Two bosons in a triple well, in one dimension

Two bosons (ħ = m = 1) move in the continuum on the whole line, in the potential v(x) = −2.5 exp(−(x + 2)²) − 2 exp(−x²) − 2 exp(−(x − 2)²). They have the Gaussian repulsion w(r) = 2 exp(−4r²). E is the lowest level, and E′ the second level.

Bounds, including those on v, orbital energies and Onsager's cost, are rounded outwards (lower ones down, upper ones up). Gaps come from the printed numbers.

Cutting the line at ±8 with Neumann conditions can only lower E, and v ≥ −0.001 outside. With one or two particles out there, their repulsion dropped and the rest bounded as below, the energy is at least −1.846 − 0.001 = −1.847 or −2 × 0.001 = −0.002. So a lower bound for |x| < 8 holds on the whole line, up to −1.847.

Inside the cuts, orbitals 1 to 4 have energies of at least −1.846, −1.500, −1.029, −0.287. Dropping w gives E ≥ −2 × 1.846 = −3.692.

Onsager: w is positive definite, so the two particles with countercharges 0.4, 0.4 and 0.1 at −2, 0 and 2 have energy ≥ 0, self-terms included. In place of their repulsion, v gains 0.4w(|x + 2|) + 0.4w(|x|) + 0.1w(|x − 2|), at a cost of ½(2 + 0.4² + 0.4² + 0.1²)w(0) + 0.2w(2) + 0.04w(4) ≤ 2.331. The new levels inside the cuts give E ≥ −2 × 1.496 − 2.331 = −5.323, worse than dropping w.

A preliminary trial state gives E ≤ −3.42. Bazley's inequality w ≥ P[P(w + c)⁻¹P]⁻¹P − c holds for any projection P and shift c > 0. If P keeps the orbital products with energy under the cutoff −3.42 + c, all others stay at or above −3.42, and a finite matrix gives the bound. For the orbitals (1,1) alone, ⟨w⟩ ≈ 0.481 would become 1/2.234 − 0.3 ≈ 0.148 at c = 0.3. The cutoff −3.12 keeps (1,1) and (1,2), where 1/(w + 0.3) ≈ [[2.234, −0.412], [−0.412, 2.441]]. From unrounded entries and orbital energies, H becomes [[−3.5294, 0.0779], [0.0779, −3.2225]], which gives −3.549. The best trial state's main configurations in the first eight orbitals have these uncertified weights.
orbitals | energy | in that matrix's lowest state | in the best trial state
(1,1) | −2 × 1.846 = −3.692 | 0.9458 | 0.7378
(1,2) | −1.846 − 1.500 = −3.346 | 0.0542 | 0.1762
(2,2) | −2 × 1.500 = −3.000 | left out | 0.0550
(1,3) | −1.846 − 1.029 = −2.875 | left out | 0.0107
(2,3) | −1.500 − 1.029 = −2.529 | left out | 0.0071
(3,3) | −2 × 1.029 = −2.058 | left out | 0.0058
(1,4) | −1.846 − 0.287 = −2.133 | left out | 0.0029
all others | – | under 0.0005 | 0.0045

Rayleigh–Ritz with walls at ±8 gives upper bounds, and gaps are relative to w's effect, 0.260.
c | cutoff | Neumann states | lower | upper | gap | time
0.3 | −3.12 | 2 | −3.55 | −3.31 | 92% | 20 ms
1.5 | −1.92 | 7 | −3.455 | −3.416 | 15% | 30 ms
3 | −0.42 | 27 | −3.440 | −3.424 | 6.2% | 30 ms
5 | 1.58 | 71 | −3.4347 | −3.4283 | 2.5% | 40 ms
10 | 6.58 | 181 | −3.4326 | −3.4313 | 0.50% | 50 ms
30 | 26.58 | 603 | −3.432161 | −3.432145 | 0.0062% | 0.37 s
So −3.432161 ≤ E ≤ −3.432145. Removing one particle leaves one particle in [−1.84572, −1.84571], costing 1.586425 to 1.586451.

The same method encloses the other states.
state | bound without w (inside the cuts) | main orbitals and weight | lower | upper | minus E
second level | −3.346 | (1,2), 64% | −3.055476 | −3.055445 | [0.376669, 0.376716]
third level | −3.000 | (2,2), 83% | −2.721146 | −2.721120 | [0.710999, 0.711041]

Other repulsions give:
w | E | E′ − E
0.2 exp(−4r²) | [−3.64612, −3.64610] | [0.33886, 0.33889]
0.5 exp(−4r²) | [−3.58820, −3.58818] | [0.33369, 0.33373]
exp(−4r²) | [−3.51565, −3.51563] | [0.33931, 0.33936]
3 exp(−4r²) | [−3.39005, −3.39003] | [0.41324, 0.41330]